Bounds on the magnetization of the site-dependent Hubbard model on a chain with four-rings, pentagons and five sites per cell at n = 1

Spin-½ electrons move on an infinite one-dimensional lattice with sites A, B, C, D and E in each cell. Each cell's bonds, with the far end's cell offset in brackets, are of three types:
  α: A–B, A–C, B–D, C–D
  β: A–E, E–D(1)
  γ: E–E(1)
Coordination numbers are 3 for A and D, 2 for B and C, and 4 for E.

  H = −Σ_bonds t T_ij + Σ_sites U d_i,

with T_ij = Σ_σ (c†_iσ c_jσ + h.c.), n_i = n_i↑ + n_i↓ and d_i = n_i↑ n_i↓. Here t = 1; U = 0 on A and D; U = 6 on B, C and E. There is n = 1 electron per site. Let m be twice the total Sᶻ per site, and e(m) the lowest energy per site at that m. How large can m be in a ground state, with and without a field term −b m?

Bounds are rounded outwards (lower ones down, upper ones up), and the lines' intercepts down. Percentages come from the printed numbers, and the percentage of saturation is rounded up.

Lower bounds come from Anderson's argument. In a symmetry-averaged state equivalent terms have equal means, so one cell of H − μ Σ n_i − 2bSᶻ has the same mean as any cluster operator h with the same total coefficient for each type of term. That mean is at least the lowest level of h over all particle numbers. The equivalent sites are A ~ D and B ~ C. The coefficients are optimized on the sites E0 A1 B1 E1, and then on A0 E0 A1 B1 C1 D1 E1 D2, there with T_ij and S_i·S_j allowed on further pairs (S_i the spin at i), in 9 s a point. Sites are named by position, so B1 is site B of cell 1. Upper bounds are from matrix-product states of bond dimension up to 56. The gap between the two is given relative to the energy 1.023 that the lowest trial state gains over uncorrelated sites, filled at random so as to minimize just the on-site terms. These have energy 0.

At m = 1/5, with sites numbered from 1 as listed, the coefficients on four sites, at μ = 1.25 and b = 0.76, round to
  h = −4 T_23 − 2 T_24 − T_14 + 12 d_3 + 0.75 d_1 + 5.25 d_4 − 2.5 n_2 − 2.5 n_3 − 0.06 n_1 − 1.19 n_4 − 3.04 Sᶻ_2 − 3.04 Sᶻ_3 − 0.8 Sᶻ_1 − 0.72 Sᶻ_4.
With 0, 1, 2, … electrons the lowest levels are about 0.00, −8.33, −12.83, −14.621, −14.626, −13.99, −11.90, −6.78, 5.50. The proved minimum gives e ≥ [−14.6265 + 1.25 × 5 + 0.76]/5 ≥ −1.524. A separate certificate, not shown, has less rounded coefficients, and its own minimum over all particle numbers gives −1.523.

At m = 13/15, the coefficients on four sites, at μ = 0.81 and b = 2.31, round to
  h = −4 T_23 − 2 T_24 − T_14 + 12 d_3 + 1.72 d_1 + 4.28 d_4 − 1.62 n_2 − 1.62 n_3 − 0.28 n_1 − 0.53 n_4 − 9.24 Sᶻ_2 − 9.24 Sᶻ_3 − 1.12 Sᶻ_1 − 3.5 Sᶻ_4.
The levels are about 0.00, −10.49, −14.19, −15.600, −15.604, −14.77, −12.81, −6.34, 9.90. The proved minimum gives e ≥ [−15.6036 + 0.81 × 5 + 2.31 × 13/3]/5 ≥ −0.309.

The table's other lower bounds, including all those on 8 sites, come from separate certificates that are not shown. Unless stated otherwise, what follows uses the better lower bound in each row. Full polarization is m = 1. Each certificate holds at every m, as a line of slope b below e(m).
m | lower bound, 4 sites | lower bound, 8 sites | upper bound | gap | the better bound's line
0 | −1.649 | −1.104 | −1.023 | 7.9% | −1.104
1/5 | −1.523 | −1.083 | −1.014 | 6.7% | −1.15 + 0.335m
2/5 | −1.260 | −1.003 | −0.926 | 7.5% | −1.336 + 0.832m
3/5 | −0.895 | −0.744 | −0.694 | 4.9% | −1.626 + 1.47m
4/5 | −0.463 | −0.422 | −0.367 | 5.4% | −2.107 + 2.106m
13/15 | −0.309 | −0.281 | −0.251 | 2.9% | −2.107 + 2.106m
The fully polarized state is a single product state, with e(1) = 0 exactly.

Without a field, no line may lie above a trial energy at the ground state's m. Here the state with m = 0 reaches −1.023, so m ≤ (−1.023 + 1.336)/0.832 ≤ 0.38. That is 38% of saturation at most. By convexity and spin reversal e(0) is the minimum, so full polarization costs at least 0.000 + 1.023 = 1.023 and at most 0.000 + 1.104 = 1.104 per site. To beat the state with m = 13/15, saturation needs b ≥ (0.000 + 0.251)/(2/15) ≥ 1.882.

In a field, m minimizes e − bm. A line a + sm and a trial value Φ of e − bm then require a + (s − b)m ≤ Φ.
  At b = 0.4 the state with m = 1/5 reaches −1.094, so m ≤ (−1.094 + 1.626)/(1.47 − 0.4) ≤ 0.50.
  At b = 0.8 the state with m = 2/5 reaches −1.246, so m ≥ (−1.246 + 1.150)/(0.335 − 0.8) ≥ 0.20 and m ≤ (−1.246 + 1.626)/(1.47 − 0.8) ≤ 0.57.
  At b = 1.3 the state with m = 3/5 reaches −1.474, so m ≥ (−1.474 + 1.150)/(0.335 − 1.3) ≥ 0.33 and m ≤ (−1.474 + 2.107)/(2.106 − 1.3) ≤ 0.79.
  At b = 1.7 the state with m = 4/5 reaches −1.727, so m ≥ (−1.727 + 1.336)/(0.832 − 1.7) ≥ 0.45 and m ≤ (−1.727 + 2.107)/(2.106 − 1.7) ≤ 0.94.

Convexity also brackets the field that holds a given m between chords (lower limits under 0.01 are left out):
  m = 1/5: b ≤ (−0.926 + 1.083)/0.2 ≤ 0.79
  m = 2/5: b ≥ (−1.003 + 1.014)/0.2 ≥ 0.05 and b ≤ (−0.694 + 1.003)/0.2 ≤ 1.55
  m = 3/5: b ≥ (−0.744 + 0.926)/0.2 ≥ 0.91 and b ≤ (−0.251 + 0.744)/(4/15) ≤ 1.85
  m = 4/5: b ≥ (−0.422 + 0.694)/0.2 ≥ 1.36 and b ≤ (0.000 + 0.422)/0.2 ≤ 2.11
  m = 13/15: b ≥ (−0.281 + 0.694)/(4/15) ≥ 1.54 and b ≤ (0.000 + 0.281)/(2/15) ≤ 2.11